Relaxation rate of a birth–death process with pairwise autocatalysis

A count n = 0, 1, 2, … rises by one at rate b(n) = 4 + 0.1n(n − 1) (inflow + pairwise autocatalysis) and falls by one at rate d(n) = 2n + 0.2n(n − 1) (decay + pairwise competition). Bound the generator's gap Δ, with no cut-off on n.

Bounds are rounded outwards (lower ones down, upper ones up), and the constant B in Hardy's inequality is rounded up. Percentages come from the printed bounds.

For any observable f, the differences f(n+1) − f(n) decay under a tridiagonal matrix whose row n is −d(n), a(n) = b(n) + d(n+1), −b(n+1). Constants drop out, so its lowest level is Δ. A positive trial vector with successive ratios v(n) gives Chen's Barta-type bound Δ ≥ inf κ(n), κ = a(n) − d(n)/v(n−1) − b(n+1)v(n).
With v = 1, κ = 0.2n + 2, and runs 2, 2.2, 2.4, 2.6, 2.8, 3, …. Its least value is at n = 0, so Δ ≥ 2.

From π(n+1)/π(n) = b(n)/d(n+1), the equilibrium π runs 0.15, 0.30, 0.28, 0.16, 0.071, 0.026, 0.0088, 0.0027, …, with median 2. Hardy's inequality gives Δ ≥ 1/(4B), where B is the largest product of a tail's probability and the resistance Σ1/(πb) between it and the median. From the unrounded π, the largest on each side are 0.151 × 2.48 for n ≤ 0 and 0.110 × 2.22 for n ≥ 4. So Δ ≥ 1/(4 × 0.375) ≥ 0.666.

To force κ ≥ x, take p(n) = b(n+1)v(n) from the pivots p(n) = a(n) − x − b(n)d(n)/p(n−1):
n | b | d | a | p at x = 2.36, rounded down | at 2.37, up
0 | 4 | 0 | 6 | 3.64 | 3.63
1 | 4 | 2 | 8.4 | 3.842 | 3.827
2 | 4.2 | 4.4 | 11.4 | 4.23 | 4.202
3 | 4.6 | 7.2 | 15 | 4.81 | 4.749
4 | 5.2 | 10.4 | 19.2 | 5.596 | 5.443
5 | 6 | 14 | 24 | 6.629 | 6.198
6 | 7 | 18 | 29.4 | 8.032 | 6.701
7 | 8.2 | 22.4 | 35.4 | 10.17 | 5.62
8 | 9.6 | 27.2 | 42 | – | −6.832
As p(7) ≥ b(8), continue with v = 1. Then κ(8 + j) − 2.36 ≥ 0.2j + 1.24 ≥ 0, so Δ ≥ 2.36. The pivot −6.832 shows that a finite block has a level at or below 2.37, so Δ ≤ 2.37.

The same two tests, with x optimized:
pivots kept | tail v | Δ ≥ | Δ ≤ | width over the best upper bound | seconds
2 | 1 | 2.13 | 4.13 | 85% | 0.03
4 | 1 | 2.297 | 2.79 | 21% | 0.02
6 | 1 | 2.351 | 2.445 | 4.0% | 0.02
9 | 1 | 2.36263 | 2.3678 | 0.22% | 0.02
11 | 1 | 2.36310 | 2.36375 | 0.028% | 0.02
13 | 1 | 2.36315 | 2.36324 | 0.0038% | 0.02
15 | 1 | 2.36316 | 2.36318 | <0.001% | 0.02

So 2.36316 ≤ Δ ≤ 2.36318, a width of under 0.001% of the upper bound. Hardy reaches 28% of that bound, and v = 1 reaches 85%. The test function n has ⟨b⟩/Var n ≈ 4.33/1.82, about 1.01 times that bound (uncertified).